Delsarte–Yudin bounds for 48 particles on the sphere S⁴ with the image-screened repulsion 1/r − 1/√(r² + 0.25)

N = 48 classical particles lie on the unit sphere in ℝ⁵, and r is the chord between two. The energy E sums 1/r − 1/√(r² + 0.25) over all 1128 pairs, and E₀ is its minimum.

Bounds are rounded outwards (lower ones down, upper ones up). Gaps come from the printed bounds.

Write 1/r − 1/√(r² + 0.25) as f(t), with t = x·y = 1 − r²/2. The zonal polynomials of S⁴ are P₁ = t, P₂ = (5t² − 1)/4, P₃ = (7t³ − 3t)/4, P₄ = (21t⁴ − 14t² + 1)/8, P₅ = (33t⁵ − 30t³ + 5t)/8, P₆ = (429t⁶ − 495t⁴ + 135t² − 5)/64, … By the addition theorem, each structure factor S_k = 1 + (1/24) Σ_pairs P_k(t) is a sum of squares. For h = Σ c_k P_k,
E = 1152 c₀ − 24 h(1) + Σ_pairs (f − h) + 24 Σ_(k≥1) c_k S_k,
so E₀ ≥ 1152 c₀ − 24 h(1) if h ≤ f and c₁, c₂, … ≥ 0.

Where should h touch f? The uniform moments are ⟨t^j⟩ = 0, 1/5, 0, 3/35, 0, 1/21, … If S₁ to S_m vanished, a particle's 47 partners would have Σ t^j = 48⟨t^j⟩ − 1 = −1, 43/5, −1, 109/35, −1, 9/7, … up to j = m. Rule m, the Gauss or Radau quadrature for these sums, puts w partners at each root t of a polynomial. As f's derivatives are nonnegative, its Hermite interpolant there is an h ≤ f. Each has c_k ≥ 0, and proves E₀ ≥ 24 Σ w f. The last column is the rule's own 1 + Σ w P_(m+1)(t), which no real configuration can make negative. All entries are calculated from the unrounded t and w.
m | polynomial | t (w) | f(t) | lower bound | S_(m+1)
1 | 47t + 1 | −0.021 (47) | 0.03925 | 44.2 | −11
2 | (t + 1)(115t − 19) | −1 (7.52), 0.165 (39.48) | 0.01493, 0.05215 | 52.1 | −11
3 | 105t² + 10t − 19 | −0.476 (22.05), 0.380 (24.95) | 0.02319, 0.07887 | 59.49 | −3.8
4 | (t + 1)(133t² − 18t − 19) | −1 (2.04), −0.316 (25.09), 0.452 (19.87) | 0.01493, 0.02733, 0.09318 | 61.62 | −3.1
5 | 98t³ + 35t² − 32t − 5 | −5/7 (8.07), −1/7 (22.87), 1/2 (16.06) | 0.01867, 0.03345, 0.1056 | 62.674 | 0.25
At m = 6 the rule needs w = −0.32 at t = −1. Rule 5 has S₇ = 4.0, S₈ = 1.8, S₉ = −1.3, S₁₀ = 0.82, S₁₁ = 1.4.

For an explicit h of degree 5, round the nodes to −0.7, −0.7, −0.1, −0.1, 0.5, 0.5 (doubled where h is tangent). Calculated unrounded and shown to 6 decimals, f's divided differences are
order 0: 0.018902, 0.018902, 0.035323, 0.035323, 0.105573, 0.105573
order 1: 0.016104, 0.027368, 0.045689, 0.117083, 0.284458
order 2: 0.018774, 0.030533, 0.11899, 0.27896
order 3: 0.019599, 0.073714, 0.266616
order 4: 0.045096, 0.160752
order 5: 0.09638
h = 0.018902 + 0.016104(t + 0.7) + 0.018774(t + 0.7)² + 0.019599(t + 0.7)²(t + 0.1) + 0.045096(t + 0.7)²(t + 0.1)² + 0.09638(t + 0.7)²(t + 0.1)²(t − 0.5)
= 0.04032 + 0.054861t + 0.056553t² + 0.089825t³ + 0.151114t⁴ + 0.09638t⁵
= 0.064583 + 0.116305 P₁ + 0.125837 P₂ + 0.101396 P₃ + 0.057567 P₄ + 0.023365 P₅.
Here f − h = (t + 0.7)²(t + 0.1)²(t − 0.5)² f⁽⁶⁾(ξ)/720 ≥ 0, h(1) = 0.48905 and E₀ ≥ 62.66.

Rule 5 violates S₉ ≥ 0. Linear programs go further, with h ≤ f proved in interval arithmetic.
degree | k > 5 held at S_k ≈ 0 | nearest shells t (w) with w ≥ 0.01, uncertified | lower bound | next S_k ≤ −0.002 (k ≤ 20) | seconds
9 | 9 | −0.446 (7.32), −0.082 (19.11), 0.507 (15.39) | 62.771 | S₁₀ = −0.097 | 0.04
10 | 9, 10 | −0.426 (7.48), −0.078 (18.7), 0.507 (15.38) | 62.771 | – | 0.04

The best of 1000 numerical descents has, numerically, 11 kinds of site, with t from −0.955 to 0.635. Its verified energy gives 62.771 ≤ E₀ ≤ 63.044. Random positions average 87.14, so the correlation energy (the amount that the upper bound saves) is 24.10. Relative to the correlation energy, the gap is 78% at degree 1, 45% at 2, 15% at 3, 5.9% at 4, 1.5% at 5, 1.1% at 9 and 1.1% at 10.

Of the remaining gap of 0.273, Σ (f − h) supplies 70.4% (all shares are uncertified, and from unrounded values). Here the trial's pairs are assigned to the relaxed optimum's nearest shell in t:
r | partners, relaxed | partners, trial | share of gap
0.993 | 15.4 | 15.75 | 48.2%
1.469 | 18.7 | 17.67 | 11.3%
1.689 | 7.48 | 8.17 | 1.3%
1.878 | 5.44 | 5.42 | 9.6%
The S_k supply 29.6%. Forbidding P_k at degree 10 adds the last column to the relative gap. A 0 means zero within the solvers' tolerance.
k | c_k | relaxed S_k | trial S_k | share of gap | loss
1 | 0.116 | 0 | 1.6×10⁻⁷ | under 0.1% | 161%
2 | 0.125 | 0 | 0.00097 | 1.1% | 68%
3 | 0.100 | 0 | 0.00082 | 0.7% | 37%
4 | 0.0566 | 0 | 0.014 | 7.0% | 13%
5 | 0.0221 | 0 | 0.021 | 4.2% | 3.9%
6 | 0 | 0.67 | 1.2 | 0% | 0
7 | 0 | 3.2 | 2.6 | 0% | 0
8 | 0 | 1.6 | 1.3 | 0% | 0
9 | 0.00367 | 0 | 0.47 | 15.3% | 0.40%
10 | 0.000282 | 0 | 0.54 | 1.3% | 0.0013%

No slack term can exceed the gap, so a ground state has every r ≥ 0.49 (by interval bounds on the last f − h; the trial's least is 0.855) and S₁ ≤ 0.273/(24c₁) ≤ 0.099, or |Σx| ≤ 2.2.